Charge transfer with three strictly correlated electrons on 6 sites of a square lattice

A finite lattice model has three electrons, at most one per site. The sites are A (1,0), B (0,1), C (1,1), D (4,0), E (5,0), F (6,0):

    A     D E F
  B C

The Coulomb pair energy 120/r is rounded to w = 120, 85, 60, 40, 38, 30, 29, 24, 24, 20 at squared distances r² = 1, 2, 4, 9, 10, 16, 17, 25, 26, 37. For 0 ≤ x ≤ 0.8 the mean occupations are ρ = A 0.9 − x, B 0.8 − x, C 0.75, D x, E 0.05 + x, F 0.5. A plan is a mixture of configurations (lists of occupied sites) with these means, and V(x) is the least mean repulsion of any plan.

The pair energies are
   B   C  D   E   F
A 85 120 40  30  24
B    120 29  24  20
C        38  29  24
D           120  60
E               120

Lower bounds. For a potential u on the sites, let c be the least of repulsion minus summed u over the 20 configurations. Averaging over a plan gives V(x) ≥ c + Σ u_i ρ_i(x), a line of slope u_D + u_E − u_A − u_B. Each u below is optimal at the stated x, and a configuration that attains c is in brackets.
1. At x = 0, u = (161, 157, 196, 23, 9, 0) has c = 325 − 514 = −189 (ABC) and Σuρ = 417.95 − 286x, so V ≥ 228.95 − 286x.
2. At x = 0.8, u = (15, 0, 14, 141, 192, 127) has c = 174 − 334 = −160 (AEF) and Σuρ = 97.1 + 318x, so V ≥ −62.9 + 318x.
3. Lines 1 and 2 cross at x ≈ 0.48, where u = (6, 0, 40, 14, 65, 0) has c = 139 − 71 = 68 (ABE) and Σuρ = 38.65 + 73x, so V ≥ 106.65 + 73x.
4. Lines 1 and 3 cross at x ≈ 0.34, where u = (71, 65, 105, 25, 11, 0) has c = 139 − 147 = −8 (ABE) and Σuρ = 195.2 − 100x, so V ≥ 187.2 − 100x.
5. Lines 2 and 3 cross at x ≈ 0.69, where u = (15, 0, 14, 49, 100, 35) has c = 139 − 115 = 24 (ABE) and Σuρ = 46.5 + 134x, so V ≥ 70.5 + 134x.
6. Lines 1 and 4 cross at x ≈ 0.22, where u = (162, 157, 196, 24, 10, 0) has c = 325 − 515 = −190 (ABC) and Σuρ = 418.9 − 285x, so V ≥ 228.9 − 285x.
7. Lines 3 and 4 cross at x ≈ 0.47, where u = (46, 40, 80, 0, 51, 40) has c = 139 − 137 = 2 (ABE) and Σuρ = 155.95 − 35x, so V ≥ 157.95 − 35x.
8. Lines 3 and 5 cross at x ≈ 0.59, where u = (41, 0, 40, 49, 100, 35) has c = 139 − 141 = −2 (ABE) and Σuρ = 89.4 + 108x, so V ≥ 87.4 + 108x.
9. Lines 4 and 6 cross at x ≈ 0.23, where u = (70, 65, 104, 24, 10, 0) has c = 139 − 145 = −6 (ABE) and Σuρ = 193.5 − 101x, so V ≥ 187.5 − 101x.

Upper bounds. At both ends, and wherever the highest line changes, a plan attains it:
x = 0: 0.45 ABC + 0.25 ABF + 0.2 ACF + 0.05 BCE + 0.05 BCF costs 0.45·325 + 0.25·129 + 0.2·168 + 0.05·173 + 0.05·164 = 228.95.
Lines 1 and 6, x = 0.05: 0.35 ABC + 0.25 ABF + 0.25 ACF + 0.1 BCE + 0.05 BCD costs 0.35·325 + 0.25·129 + 0.25·168 + 0.1·173 + 0.05·187 = 214.65.
Lines 6 and 9, x = 41.4/184 = 0.225: 0.425 ACF + 0.225 BCD + 0.175 ABE + 0.1 BCE + 0.075 ABF costs 0.425·168 + 0.225·187 + 0.175·139 + 0.1·173 + 0.075·129 = 164.775.
Lines 9 and 4, x = 0.3: 0.35 ACF + 0.25 ABE + 0.15 BCD + 0.15 CDF + 0.1 BCE costs 0.35·168 + 0.25·139 + 0.15·187 + 0.15·122 + 0.1·173 = 157.2.
Lines 4 and 7, x = 29.25/65 = 0.45: 0.45 CDF + 0.25 ABE + 0.15 ACE + 0.1 BCE + 0.05 ACF costs 0.45·122 + 0.25·139 + 0.15·179 + 0.1·173 + 0.05·168 = 142.2.
Lines 7 and 3, x = 51.3/108 = 0.475: 0.475 CDF + 0.25 ABE + 0.175 ACE + 0.075 BCE + 0.025 CEF costs 0.475·122 + 0.25·139 + 0.175·179 + 0.075·173 + 0.025·173 = 141.325.
Lines 3 and 8, x = 19.25/35 = 0.55: 0.4 CDF + 0.25 ABE + 0.15 CDE + 0.1 ACE + 0.1 CEF costs 0.4·122 + 0.25·139 + 0.15·187 + 0.1·179 + 0.1·173 = 146.8.
Lines 8 and 5, x = 16.9/26 = 0.65: 0.35 CDE + 0.3 CDF + 0.15 ABE + 0.1 AEF + 0.1 CEF costs 0.35·187 + 0.3·122 + 0.15·139 + 0.1·174 + 0.1·173 = 157.6.
Lines 5 and 2, x = 133.4/184 = 0.725: 0.425 CDE + 0.225 CDF + 0.175 AEF + 0.1 CEF + 0.075 BDE costs 0.425·187 + 0.225·122 + 0.175·174 + 0.1·173 + 0.075·173 = 167.65.
x = 0.8: 0.5 CDE + 0.15 CDF + 0.15 DEF + 0.1 AEF + 0.1 CEF costs 0.5·187 + 0.15·122 + 0.15·300 + 0.1·174 + 0.1·173 = 191.5.
Mixing neighbouring plans attains it in between, so V is exact throughout. Its greatest sag below its end-to-end chord is 65.68, and relative to that the largest gap was 78% with 2 lines, 33% with 3, 9.2% with 4, 2.3% with 5 to 7 and 0.11% with 8.

At a kink two potentials are optimal, so their difference stops a combination of counts n from fluctuating:
x | slope | in every optimal plan
0.05 | −286 → −285 | n(ADE) = 1
0.225 | −285 → −101 | n(DEF) = 1
0.3 | −101 → −100 | n(BF) = 1
0.45 | −100 → −35 | n(EF) = 1
0.475 | −35 → 73 | n(DE) = 1
0.55 | 73 → 108 | n(BC) = 1
0.65 | 108 → 134 | n(AC) = 1
0.725 | 134 → 318 | n(DEF) = 2
For any bias b between −285 and −101, V(x) − bx is least at x = 0.225.